Young-diagram inequalities for the SU(4) orthogonal-dimer chain

For each n ∈ ℤ, the sites aₙ, bₙ, cₙ and dₙ have four states (colours), P swaps two sites, and

H = Σₙ [2 [P(aₙ, bₙ) + P(aₙ, cₙ) + P(bₙ, dₙ) + P(cₙ, dₙ)] + P(bₙ, cₙ) + P(dₙ, aₙ₊₁)].

Bound the ground-state energy per cell, e, in exact rationals.

Bounds and percentage ranges are rounded outwards (lower ends down, upper ends up). The gap and percentages come from the printed bounds.

Averaged over n, let x = ⟨P(aₙ, bₙ) + P(aₙ, cₙ) + P(bₙ, dₙ) + P(cₙ, dₙ)⟩/4, y = ⟨P(bₙ, cₙ)⟩ and z = ⟨P(dₙ, aₙ₊₁)⟩, so that e = 8x + y + z. A block here is two groups of sites, with one coupling inside each and one between them. The sum P(A) of all swaps in a group equals Σ(column − row) over the boxes of its Young diagram, which has at most four rows and is written by row lengths. The swaps across are P(A; B) = P(A ∪ B) − P(A) − P(B), and α⊗β → γ gives the diagrams of A, B and A ∪ B. A block's lowest level, averaged over its images under the lattice's symmetries, is a linear inequality on the means, and a linear program combines these.

Single bonds give x ≥ −1, y ≥ −1 and z ≥ −1, so e ≥ −8 − 1 − 1 = −10. Such blocks of three, four, five or six gain nothing in x, y and z alone.

Bring in the uncoupled p = ⟨P(aₙ, dₙ)⟩, which must cancel in the end:
- P(a₁, b₁, c₁, a₂; d₁) is least for [211]⊗[1] → [2111], at −5 + 2 = −3, so 2x + z + p ≥ −3.
- 2P(a₁, d₁; b₁) − P(a₁, d₁) is least for [11]⊗[1] → [111], at 2(−3 + 1) − (−1) = −3, tied with [2]⊗[1] → [21], so 4x − p ≥ −3.
Then e = 2x + (2x + z + p) + (4x − p) + y ≥ −2 − 3 − 3 − 1 = −9. An optimal point is x = −1, y = −1, z = 0, p = −1.

All two-group blocks of up to six among seven consecutive sites (ordered a₁, b₁, c₁, d₁, a₂, …), with 11 unknowns, stay at −9. The uncoupled p was picked with hindsight, by trying subsets of the means in this program's certificate.

From above, take products of antisymmetrized blocks. A swap is −1 inside one, and between blocks its mean is the chance of equal colours. Periods of 1, 2 and 3 cells were searched.
- Single sites, repeated every cell: give colour 1 to a₁, colour 2 to b₁, colour 3 to c₁ and colour 4 to d₁. Then x = 0, y = 0 and z = 0, so e ≤ 0.
- Pairs, repeated every cell: antisymmetrize a₁b₁ in colours {1, 2} and c₁d₁ in colours {3, 4}. Then x = (−2×1 + 2×0)/4 = −1/2, y = 0 and z = 0, so e ≤ −4.
- Up to four sites, repeated every cell: antisymmetrize a₁b₁c₁d₁ in a singlet. Then x = −1, y = −1 and z = 1/4, so e ≤ −35/4 = −8.75.

Numerically, weighted clusters of 8 sites certify e ≥ −8.881 (0.3 s for the best cluster tried), and a matrix-product state of bond dimension 32 certifies e ≤ −8.847 (5 s). The gap between the rational bounds −9 and −35/4 is 0.250, about 2.2% of the best upper bound's depth below the infinite-temperature energy of 2.5. By the numerical bounds, the rational lower bound's own error is 47 to 62% of that gap.

The matrix-product state has x = −0.987, y = −1.000, z = 0.050 and p = −0.964 (uncertified). Its excess over −9 is the sum of each inequality's slack times its multiplier:

inequality | slack | multiplier | product
x ≥ −1 | 0.013 | 2 | 0.026
2x + z + p ≥ −3 | 0.112 | 1 | 0.112
4x − p ≥ −3 | 0.016 | 1 | 0.016
y ≥ −1 | 0.000 | 1 | 0.000

These products, from the rounded means, add up to 0.154.